Ground state of 26 particles with the Yukawa repulsion exp(−2r)/r on a ring torus

26 identical classical particles lie on the torus (ρ − 2)² + z² = 1 (ρ is the distance from the z axis). Each of the 325 pairs adds v = exp(−2r)/r, with r the straight-line distance. Enclose the lowest energy E₀ over all configurations.

Bounds are rounded outwards (lower ones down, upper ones up). Gaps come from the printed bounds.

The tangent in r² at r = 4.33 gives v ≥ 0.00023344 − 1.0316×10⁻⁵r² (rounded outwards). All points lie in a ball of squared radius 9, so Σ_pairs r² ≤ 6084, and E₀ ≥ 0.01. A regular 26-gon at ρ = 3 has the distances 0.723, 1.436, 2.128, 2.788, 3.408, 3.979, 4.491, 4.938, 5.313, 5.61, 5.826, 5.956, 6. Unrounded, they give v = 0.3255, 0.03942, 0.006669, 0.001357, 0.0003213, 8.798×10⁻⁵, 2.797×10⁻⁵, 1.041×10⁻⁵, 4.572×10⁻⁶, 2.389×10⁻⁶, 1.495×10⁻⁶, 1.126×10⁻⁶, 1.024×10⁻⁶, so E₀ ≤ 9.71.

The best of 600 numerical descents (point group Cs), with its particles grouped by place on the meridian, and with distances and energies from the unrounded positions:
particles | ρ | z | azimuths φ (°) | nearest r | Σv within
3 | 1.26 to 1.33 | 0.68 to 0.74 | 73 198 308 | 1.62 to 1.67 | 0.015
10 | 2.28 to 2.97 | 0.24 to 0.96 | 0 41 73 104 145 181 214 253 291 325 | 1.53 to 1.73 | 0.197
6 | 2.77 to 2.95 | −0.64 to −0.32 | 19 126 159 236 270 346 | 1.53 to 1.59 | 0.069
4 | 2.32 to 2.4 | −0.95 to −0.92 | 51 94 198 307 | 1.63 to 1.71 | 0.017
3 | 1.3 to 1.32 | −0.73 to −0.72 | 7 138 253 | 1.63 | 0.015
Pairs between rows add 0.214 (1 with 2), 0.024 (1 with 3), 0.038 (1 with 4), 0.066 (1 with 5), 0.299 (2 with 3), 0.164 (2 with 4), 0.061 (2 with 5), 0.110 (3 with 4), 0.133 (3 with 5), 0.082 (4 with 5). The total, verified and rounded up, gives E₀ ≤ 1.504.

Let K(x, x′) = Σ_m K_m(s, s′) cos m(φ − φ′), s being the place on the meridian. If each K_m is a positive semidefinite form in a few functions of s, then Σ_ij K, with i = j included, is a sum of squares. Subtracting it and sharing the one-body terms among the pairs gives E₀ ≥ 325 min [v − 2K(x, x′) + W(x) + W(x′)] with W = −K(x, x)/25. With functions adapted to the trial configuration above, a semidefinite program picks K at sampled positions, and the minimum is then bounded rigorously on small cells that cover all positions. Its dual, the relaxed optimum, is a pair distribution that no configuration need have. The table gives its (uncertified) particle count and mean z in zones cut midway between the rows above. Gaps are relative to 26a|v′(a)| = 2.67, with a = 1.62 the median nearest distance.
functions for m = 0, 1, … | relaxed optimum | lower bound | gap | seconds
4 3 2 1 | 0.97 at 0.7, 12.35 at 0.45, 10.49 at −0.42, 1.09 at −0.93, 1.1 at −0.73 | 0.44 | 40% | 5.9
6 5 3 2 1 1 | 1.24 at 0.49, 11.77 at 0.81, 2.79 at −0.65, 8.64 at −0.9, 1.56 at −0.45 | 0.977 | 20% | 7.4
8 7 5 5 3 2 2 1 1 | 2.21 at 0.67, 12.72 at 0.53, 3.25 at −0.4, 5.69 at −0.96, 2.13 at −0.68 | 1.394 | 4.1% | 9.1
10 9 9 7 7 5 5 4 3 2 2 1 | 3.2 at 0.74, 10.42 at 0.59, 5.05 at −0.44, 4.19 at −0.93, 3.14 at −0.76 | 1.464 | 1.5% | 16
12 11 11 11 9 9 7 6 5 4 3 3 2 2 1 | 3.12 at 0.75, 10.03 at 0.63, 6.11 at −0.48, 3.64 at −0.95, 3.1 at −0.75 | 1.473 | 1.2% | 19

Of the best kernel's gap of 0.031 (with shares from unrounded values), 29% is the trial's Σ_ij K, led by m = 3 (6%), m = 0 (6%), m = 4 (6%) and m = 7 (6%). Passing from sampled positions to whole cells loses 13%, and the rest is pairs above the minimum.

In all, 1.473 ≤ E₀ ≤ 1.504, a gap of 1.2% against the tangent's 56%.